Temple and Lehmann bounds for the Deutsch potential in the p wave

In the continuum in three dimensions, H = −½∇² + V(r) in atomic units, with V(r) = −(1 − e^(−2r))/r. Bound the lowest level E with ℓ = 1, using N-term polynomials in r times r² e^(−0.5r) or in r² times r² e^(−0.04r²) as reduced radial functions. Errors are relative to the binding energy.

Bounds are rounded outwards (lower ones down, upper ones up), and Temple's parameter ρ is rounded down. Errors and the gap come from the printed numbers.

Temple's bound, E ≥ ⟨H⟩ − σ²/(ρ − ⟨H⟩) with σ² = ⟨H²⟩ − ⟨H⟩², follows from (H − E)(H − ρ) ≥ 0. It needs a ρ above ⟨H⟩ and no higher than the rest of this sector's spectrum. Interval arithmetic shows V ≥ −1/r. That Coulomb potential, a constant plus ½[−b/r] with b = 2, adds ½[−b²/(2n + 4)²] to that constant for n nodes. It therefore has its second level at ½[−(2/6)²] ≈ −0.05556, so take ρ = −0.056. For reference, node counting gives −0.12228792 < E < −0.12228791. The tables give the N-term Ritz upper bound, that state's variance and Temple bound, and Lehmann's lower bound. Brackets give errors from the middle of the node count's interval.

For u = r² e^(−0.5r), Hu/u = e^(−2r)/r − 0.125. ⟨e^(−2r)/r⟩ = 1/324 ≈ 0.00308642, so ⟨H⟩ ≈ −0.1219136. The square is 0.015625 − 0.25e^(−2r)/r + e^(−4r)/r², so ⟨H²⟩ ≈ 0.015625000 − 0.000771605 + 0.000666667 ≈ 0.01552006 and σ² ≈ 0.0006571. Temple subtracts 0.0006571/0.06591 ≈ 0.009970.
With u normalized and ru added, the matrices of 1, H and H² are S ≈ [[1, 5], [5, 30]], H ≈ [[−0.121914, −0.620885], [−0.620885, −3.24314]] and G ≈ [[0.0155201, 0.0728666], [0.0728666, 0.417458]]. From the unrounded entries, Ritz's equation is λ² + 0.1383402λ + 0.001977013 ≈ 0. Lehmann's bound, the best Temple bound in the span, is the root below ρ of det(G − ρH − λ(H − ρS)), here λ² − 0.2399401λ − 0.04546412 ≈ 0.
N | Ritz | its σ² | its Temple bound | Lehmann
1 | −0.12191 (0.31%) | 0.000657 | −0.1319 (7.9%) | −0.1319 (7.9%)
2 | −0.12215 (0.11%) | 0.000395 | −0.1282 (4.8%) | −0.1247 (2.0%)
3 | −0.122215 (0.060%) | 0.000270 | −0.1263 (3.3%) | −0.1244 (1.7%)
4 | −0.122249 (0.032%) | 0.000171 | −0.1249 (2.1%) | −0.12303 (0.61%)
6 | −0.122277 (0.0089%) | 0.0000580 | −0.12316 (0.71%) | −0.12258 (0.24%)
8 | −0.1222855 (0.0020%) | 0.00001621 | −0.12254 (0.21%) | −0.122364 (0.062%)
At N = 8 (40 ms), the Ritz state's innermost 1% of probability carries 91% of σ², and its outermost 1% carries under 1%. The node count's ρ = −0.0547 would take Lehmann's bound to −0.122327 (0.032%).

For u = r² e^(−0.04r²), Hu/u = −1/r + 0.2 − 0.0032r² + e^(−2r)/r. ⟨1/r⟩ = 4√2/(15√π) ≈ 0.212769, ⟨r²⟩ = 125/4 = 31.25 and ⟨e^(−2r)/r⟩ ≈ 0.000730366, so ⟨H⟩ ≈ −0.112039. The square is 1/r² − 0.4/r + 0.04 + 0.0064r − 0.00128r² + 0.00001024r⁴ − 2e^(−2r)/r² + 0.4e^(−2r)/r − 0.0064r e^(−2r) + e^(−4r)/r², so ⟨H²⟩ ≈ 0.0533333 − 0.0851077 + 0.0400000 + 0.0340431 − 0.0400000 + 0.0140000 − 0.0011073 + 0.0002921 − 0.0000167 + 0.0000804 ≈ 0.0155172 and σ² ≈ 0.0029645. Temple subtracts 0.0029645/0.056039 ≈ 0.05290.
Adding r²u gives S ≈ [[1, 31.25], [31.25, 1367.19]], H ≈ [[−0.112039, −3.44161], [−3.44161, −109.609]] and G ≈ [[0.0155172, 0.444443], [0.444443, 15.0173]]. From the unrounded entries, Ritz's equation is λ² + 0.122078λ + 0.00111566 ≈ 0. Lehmann's is λ² + 0.0481083λ − 0.0185317 ≈ 0.
N | Ritz | its σ² | its Temple bound | Lehmann
1 | −0.112 (8.4%) | 0.00296 | −0.165 (35%) | −0.165 (35%)
2 | −0.112 (8.4%) | 0.00306 | −0.167 (37%) | −0.163 (33%)
3 | −0.1188 (2.9%) | 0.00205 | −0.152 (24%) | −0.141 (15%)
4 | −0.1192 (2.5%) | 0.00199 | −0.151 (23%) | −0.141 (15%)
6 | −0.1209 (1.1%) | 0.00140 | −0.143 (17%) | −0.133 (8.8%)
8 | −0.12159 (0.57%) | 0.00100 | −0.137 (12%) | −0.1293 (5.7%)
At N = 8 (1.0 s), the Ritz state's innermost 1% of probability carries 58% of σ², and its outermost 1% carries 3%.

With ρ = −0.056, the tables give at best −0.122364 ≤ E ≤ −0.1222855, a gap of 0.064%.